The ground-state spin of Mn₁₀ as a ring of 9 with one edge capped

All 10 sites are Mn²⁺ (s = 5/2). H = Σ J Sᵢ·Sⱼ over 11 bonds (model values, cm⁻¹):
J = 6 on 1–2, 1–9, 2–3, 3–4, 4–5, 5–6, 6–7, 7–8, 8–9
J = 2 on 1–10, 2–10
Without diagonalizing, which total spin from 0 to 25 has the least energy E(S)? M is the total Sᶻ.

Bounds, including those in the coupled state's steps, are rounded outwards (lower ones down, upper ones up) unless marked “about”. Differences and the percentage come from the printed bounds.

Lieb–Mattis fails on the loop 1–2–10–1, with its 3 antiferromagnetic bonds. A best collinear state turns 3, 5, 7, 9, 10 down and frustrates 1–2, for an energy −362.5 + 2×37.5 = −287.5 and |M| = 0.

S(A) sums the spins on the sites A, and a ⊗ b → c gives the sizes of two spins and of their sum. In a coupled state Sᵢ acts as gᵢS(A) (projection theorem), with g = 1 at first. Joining A to B adds the energy K times the product S(A)·S(B), where K = Σ J gᵢgⱼ over the bonds between them:
  Align S(2,4) to 5: g = 1/2.
  Align S(9,10) to 5: g = 1/2.
  S(2,4) with S₃, 5 ⊗ 5/2 → 5/2: product (8.75 − 30 − 8.75)/2 = −15, K = 2×6×(1/2) = 6, energy −90; g scales by (30 − 15)/8.75 = 12/7 and −5/7.
  S₁ with S(9,10), 5/2 ⊗ 5 → 5/2: product (8.75 − 8.75 − 30)/2 = −15, K = 6×(1/2) + 2×(1/2) = 4, energy −60; g scales by (8.75 − 15)/8.75 = −5/7 and 12/7.
  S(2,3,4) with S₆, 5/2 ⊗ 5/2 → 5: product (30 − 8.75 − 8.75)/2 = 6.25, K = 0, energy 0; g scales by 1/2 and 1/2.
  S(2,3,4,6) with S₅, 5 ⊗ 5/2 → 5/2: product (8.75 − 30 − 8.75)/2 = −15, K = 6×(3/7) + 6×(1/2) = 39/7, energy −585/7; g scales by (30 − 15)/8.75 = 12/7 and −5/7.
  S(2…6) with S₈, 5/2 ⊗ 5/2 → 5: product (30 − 8.75 − 8.75)/2 = 6.25, K = 0, energy 0; g scales by 1/2 and 1/2.
  S(1,9,10) with S₇, 5/2 ⊗ 5/2 → 5: product (30 − 8.75 − 8.75)/2 = 6.25, K = 0, energy 0; g scales by 1/2 and 1/2.
  S(1,7,9,10) with S(2…6,8), 5 ⊗ 5 → 0: product (0 − 30 − 30)/2 = −30, K = 6×(−5/14)×(18/49) + 2×6×(3/7)×(1/2) + 6×(1/2)×(1/2) + 2×(18/49)×(3/7) = 2469/686, energy < −107.97.
So min E ≤ −90 − 60 − 585/7 − 107.97 < −341.54, with S = 0. A matrix-product state certifies E(2) ≤ −379.51. Any sector with a lower bound above that is out.

Split H − 24M into solvable pieces, whose minima add up to a lower bound. M′ is a piece's own M:
  4 S₁·S₂ − 4M′ is least at 5/2 ⊗ 5/2 → 0: 4×(−8.75) − 4×0 = −35
  6 S₁·S₉ − 12M′ is least at 5/2 ⊗ 5/2 → 1: 6×(−7.75) − 12×1 = −58.5; likewise S₂·S₃
  6 S₃·S₄ − 12M′ is least at 5/2 ⊗ 5/2 → 1: 6×(−7.75) − 12×1 = −58.5; likewise S₈·S₉
  6 S₄·S₅ − 12M′ is least at 5/2 ⊗ 5/2 → 1: 6×(−7.75) − 12×1 = −58.5; likewise S₇·S₈
  6 S₅·S₆ − 12M′ is least at 5/2 ⊗ 5/2 → 1: 6×(−7.75) − 12×1 = −58.5; likewise S₆·S₇
  S(1,2,10)² − 8M′ is least at spin 7/2: 15.75 − 8×(7/2) = −12.25
Bonds in several pieces get their full J: 4 + 2 = 6 on 1–2 (and bonds equivalent by symmetry). The pieces' fields total 12 + 8 + 4 = 24 on 1, 2; 2×12 = 24 on 3…9; 8 on 10. The field missing on single spins costs at most 16×(5/2) = 40. Subtract the squares' s(s+1) terms, 26.25. The sum is −35 − 2×58.5 − 2×58.5 − 2×58.5 − 2×58.5 − 12.25 − 40 − 26.25 = −581.5, so at M = S, E(S) ≥ −581.5 + 24S. That reaches −379.51 at S ≈ 8.42, and excludes S ≥ 9.

A moment bound minimizes ⟨H⟩ requiring only ⟨O†O⟩ ≥ 0 for spin polynomials O of a given degree (at degree 3, scalars and vectors on connected sites), and that S² acts as S(S+1) in the moments used. Optimality adds two facts about a sector's lowest state: ⟨[H, Sᵢ·Sⱼ×Sₖ]⟩ = 0, and ⟨[O, [H, O]]⟩ ≥ 0 for O = Σ c Sᵢ·Sⱼ. Certified bounds on E(S) (costs are for S = 2), with a dash where one wasn't run:
S | multiplets | degree 1 (25 moments, <0.1 s) ≥ | degree 2 (560, 0.5 s) ≥ | + optimality (560, 0.9 s) ≥ | + degree 3 (1280, 3 s) ≥ | trial ≤
0 | 70,146 | −439.97 | −374.07 | – | – | −341.54
1 | 204,050 | −450.00 | −379.92 | −379.37 | −377.51 | −376.20
2 | 319,725 | −452.78 | −382.59 | −382.06 | −380.47 | −379.51
3 | 407,925 | −449.96 | −380.18 | −379.65 | −377.98 | −376.62
4 | 463,155 | −444.26 | −374.75 | – | – | –
5 | 484,155 | −436.63 | −366.95 | – | – | –
6 | 473,670 | −426.82 | −356.57 | – | – | –
7 | 437,590 | −414.65 | −343.41 | – | – | –
8 | 383,670 | −400.03 | −327.44 | – | – | –
The spins not listed are already excluded.

Degree 1 removes none; degree 2 removes S = 0 and 4 to 8; optimality removes S = 1; degree 3 removes S = 3. E(2) is enclosed to 0.96 cm⁻¹ (0.25% of 379.51). So the ground state has S = 2, and not the collinear 0. The lowest level of another spin lies between −377.98 + 379.51 = 1.53 and −376.62 + 380.47 = 3.85 cm⁻¹ higher. In H − hM, no higher spin crosses before h = 1.53 cm⁻¹, about 1.6 T at g = 2 (0.9337 cm⁻¹ per tesla).

Uncertified mean ⟨Sᶻᵢ⟩ at M = S = 2 in the last relaxation (trial state in brackets): −0.48 (−0.48) on {1,2}, 0.78 (0.80) on {3,9}, −0.98 (−1.02) on {4,8}, 1.14 (1.18) on {5,7}, −1.16 (−1.21) on {6}, 2.25 (2.24) on {10}. Over all sites they add up to M, apart from rounding.